The one-dimensional soft-Coulomb model of H₅⁺

Four electrons on a continuous line repel by w(r) = 1/√(r² + 1), in atomic units. Fixed nuclei of charges 1, 1, 1, 1 and 1 at x = −5, −2.5, 0, 2.5 and 5 attract each with v(x) = −1/√((x + 5)² + 1) − 1/√((x + 2.5)² + 1) − 1/√(x² + 1) − 1/√((x − 2.5)² + 1) − 1/√((x − 5)² + 1). E is the lowest singlet, and E′ the lowest triplet. Nuclear repulsion is not included.

Bounds, including those on v, orbital energies and Onsager's cost, are rounded outwards (lower ones down, upper ones up). Gaps and the percentage recovered come from the printed numbers.

Cutting the line at ±13 with Neumann conditions can only lower E, and v ≥ −0.416 outside. With one, two, three or four electrons out there, their repulsion dropped and the rest bounded as below, the energy is at least −4.698 − 0.416 = −5.114, −3.525 − 2 × 0.416 = −4.357, −1.959 − 3 × 0.416 = −3.207 or −4 × 0.416 = −1.664. So a lower bound for |x| < 13 holds on the whole line, up to −5.114.

At the nuclei, v(0) = −1/√26 − 1/√7.25 − 1 − 1/√7.25 − 1/√26 = −2.135, v(2.5) = −1/√57.25 − 1/√26 − 1/√7.25 − 1 − 1/√7.25 = −2.071 and v(5) = −1/√101 − 1/√57.25 − 1/√26 − 1/√7.25 − 1 = −1.799. Inside the cuts, orbitals 1 to 5 have energies of at least −1.959, −1.803, −1.628, −1.426, −1.246. Dropping w gives E ≥ −2 × 1.959 − 2 × 1.803 = −7.524.

Onsager: w is positive definite, so the four electrons with countercharges 0.7, 0.8, 0.7, 0.8 and 0.7 at −5, −2.5, 0, 2.5 and 5 have energy ≥ 0, self-terms included. In place of their repulsion, v becomes −0.3/√((x + 5)² + 1) − 0.2/√((x + 2.5)² + 1) − 0.3/√(x² + 1) − 0.2/√((x − 2.5)² + 1) − 0.3/√((x − 5)² + 1), at a cost of ½(4 + 0.7² + 0.8² + 0.7² + 0.8² + 0.7²)w(0) + 2.24w(2.5) + 1.62w(5) + 1.12w(7.5) + 0.49w(10) ≤ 4.722. The new levels inside the cuts give E ≥ −2 × 0.479 − 2 × 0.393 − 4.722 = −6.466, recovering 53% of w's effect (about 2.01).

A preliminary trial state gives E ≤ −5.51. Bazley's inequality w ≥ P[P(w + c)⁻¹P]⁻¹P − c holds for any projection P and shift c > 0. If P keeps the orbital products with energy under the cutoff −5.51 + 6c, all others stay at or above −5.51, and a finite matrix gives the bound. Projected singly, the pairs in the orbitals (1,1,2,2), even or odd under exchange, would trade means for harmonic means:
pair | number | ⟨w⟩ | 1/⟨1/(w + 0.02)⟩ − 0.02
(1,1) even | 1 | 0.550 | 0.428
(1,2) odd | 3 | 0.426 − 0.138 ≈ 0.288 | 0.246
(1,2) even | 1 | 0.426 + 0.138 ≈ 0.564 | 0.446
(2,2) even | 1 | 0.437 | 0.280
First order is about −7.524 + 0.550 + 3 × 0.288 + 0.564 + 0.437 ≈ −5.109. The cutoff −5.39 keeps 212 singlets and gives −5.523. The best trial state's main configurations in the first eight orbitals have these uncertified weights.
orbitals | energy | in that matrix's lowest state | in the best trial state
(1,1,2,2) | −2 × 1.959 − 2 × 1.803 = −7.524 | 0.3891 | 0.3812
(1,1,2,4) | −2 × 1.959 − 1.803 − 1.426 = −7.147 | 0.2165 | 0.2164
(1,2,2,3) | −1.959 − 2 × 1.803 − 1.628 = −7.193 | 0.1732 | 0.1711
(1,1,3,3) | −2 × 1.959 − 2 × 1.628 = −7.174 | 0.0472 | 0.0474
(1,2,2,5) | −1.959 − 2 × 1.803 − 1.246 = −6.811 | 0.0306 | 0.0310
(1,2,3,4) | −1.959 − 1.803 − 1.628 − 1.426 = −6.816 | 0.0306 | 0.0307
(1,1,3,5) | −2 × 1.959 − 1.628 − 1.246 = −6.792 | 0.0215 | 0.0221
all others | – | 0.0913 | 0.1001

Rayleigh–Ritz with walls at ±13 gives upper bounds, and gaps are relative to w's effect, 2.01.
c | cutoff | Neumann states | lower | upper | gap | time
0.02 | −5.39 | 212 | −5.5224 | −5.5145 | 0.39% | 0.13 s
0.15 | −4.61 | 606 | −5.5191 | −5.5165 | 0.13% | 0.33 s
0.3 | −3.71 | 1580 | −5.5179 | −5.5167 | 0.060% | 1.9 s
With fewer states, Neumann cuts at ±7 give −5.563 inside but only −5.708 outside, and walls there give −5.475. Neumann cuts at ±9 give −5.521 inside and −5.361 outside, and walls there give −5.515. Altogether −5.5179 ≤ E ≤ −5.5167.

The same method encloses the other state.
state | bound without w (inside the cuts) | main orbitals and weight | lower | upper | minus E
lowest triplet | −7.349 | (1,1,2,3), 47% | −5.4619 | −5.4599 | [0.0548, 0.0580]

Moving the five nuclei gives:
spacings | nuclear repulsion | that plus E | E′ − E
1.5, 1.5, 1.5, 1.5 | 4w(1.5) + 3w(3) + 2w(4.5) + w(6) = 3.7657 | [−3.1235, −3.1189] | [0.1818, 0.1911]
2, 2, 2, 2 | 4w(2) + 3w(4) + 2w(6) + w(8) = 2.9693 | [−3.1434, −3.1404] | [0.1001, 0.1075]
2.5, 2.5, 2.5, 2.5 | 4w(2.5) + 3w(5) + 2w(7.5) + w(10) = 2.43774 | [−3.0802, −3.0789] | [0.0548, 0.0580]
3, 3, 3, 3 | 4w(3) + 3w(6) + 2w(9) + w(12) = 2.0620 | [−2.9994, −2.9970] | [0.0271, 0.0333]
4, 4, 4, 4 | 4w(4) + 3w(8) + 2w(12) + w(16) = 1.5707 | [−2.8560, −2.8546] | [0.0061, 0.0101]
So along this path the total has a local minimum between (1.5, 1.5, 1.5, 1.5) and (2.5, 2.5, 2.5, 2.5).